A strict-correlation bound on the ground state of three electrons hopping on 5 sites in a row

A finite lattice model has three spin-polarized electrons, at most one per site. The sites are at A 0, B 1, C 2, D 3, E 4. The gate-screened pair energy 120(1/r − 1/√(r² + 9)) is rounded to w = 82, 27, 12, 6 at distances r = 1, 2, 3, 4. A neutralizing background, −(3/5)Σ_j w_ij, gives the rounded site energies v = A −76, B −122, C −131, D −122, E −76. With n_i counting the particles on site i, the Hamiltonian is Ĥ = T + Σ v_i n_i + W, where W is the total repulsion and T hops with amplitude −t = −30 along the bonds AB, BC, CD, DE. E₀ is its lowest eigenvalue.

Bounds are rounded outwards (lower ones down, upper ones up). Gaps come from the printed numbers.

The pair energies are
   B  C  D  E
A 82 27 12  6
B    82 27 12
C       82 27
D          82

Upper bounds. Without hopping, the best configuration (list of occupied sites) is ACE, with repulsion 27 + 6 + 27 = 60 and site energy −283, so E₀ ≤ −223. A trial vector from diagonalizing 10 states gives E₀ ≤ −286.39, with ⟨n⟩ = A 0.71, B 0.40, C 0.78, D 0.40, E 0.71. Gaps are relative to the 63.39 that hopping gains.

Lower bounds. For any potential u, Ĥ = (T + Σ (v_i + u_i) n_i) + (W − Σ u_i n_i). The first part describes free fermions, and is at least the sum of its lowest filled levels, which are rounded down here. The second is classical, and is at least its minimum over the 10 configurations.
1. Take u = 0. The filled levels sum to −173.55 − 136.81 − 100.33 = −410.69. The classical minimum is 60, at ACE. So E₀ ≥ −350.69 (gap 101%).
2. Take u = −v, which leaves bare hopping. The filled levels sum to −51.97 − 30.00 + 0.00 = −81.97. The classical minimum is 60 − 283 = −223, at ACE. So E₀ ≥ −304.97 (gap 29%).
3. Take the mean field of the trial occupations, Σ_{j≠i} w_ij ⟨n_j⟩, rounded and shifted: u = (0, 79, 41, 79, 0). The filled levels sum to −121.02 − 93.74 − 80.11 = −294.87. The classical minimum is 121 − 158 = −37, at ABD (tied with BDE). So E₀ ≥ −331.87 (gap 72%).
4. Maximize over u, which is Kohn–Sham theory with the strictly correlated functional, and round: u = (0, 61, 61, 61, 0). The filled levels sum to −118.86 − 99.43 − 73.97 = −292.26. The classical minimum is 121 − 122 = −1, at ABD (tied with ACD, ACE, BCE and BDE). So E₀ ≥ −293.26 (gap 11%).

Before u is rounded, mixtures of the free ground states and of the classical minima share one density, A 0.75, B 0.41, C 0.68, D 0.41, E 0.75 (uncertified). The determinant of the filled levels is itself a trial state, with energy at most −283.8. The gap of 6.87 has two sources: the trial vector lies 1.92 above step 4's sum of levels and 4.95 above its classical minimum. Eight of the vector's likeliest configurations are
configuration | repulsion W | Σu | W − Σu above its minimum | probability
ACE | 27 + 6 + 27 = 60 | 61 | 0 | 0.371
ACD | 27 + 12 + 82 = 121 | 122 | 0 | 0.175
BCE | 82 + 12 + 27 = 121 | 122 | 0 | 0.175
BCD | 82 + 27 + 82 = 191 | 183 | 9 | 0.060
ABD | 82 + 12 + 27 = 121 | 122 | 0 | 0.056
BDE | 27 + 12 + 82 = 121 | 122 | 0 | 0.056
ABE | 82 + 6 + 12 = 100 | 61 | 40 | 0.051
ADE | 12 + 6 + 82 = 100 | 61 | 40 | 0.051

Changing the hopping, with u optimized anew and each gap relative to that hopping's gain:
t | E₀ ≥, with u = 0 | E₀ ≥, best u | E₀ ≤ | gap
2 | −315.2 | −224.26 | −223.68 | 85%
5 | −316.1 | −229.32 | −227.01 | 58%
15 | −324.7 | −253.43 | −247.98 | 22%
30 | −350.7 | −293.26 | −286.39 | 11%
50 | −397.8 | −347.38 | −339.81 | 6.5%
200 | −799.5 | −756.61 | −748.03 | 1.6%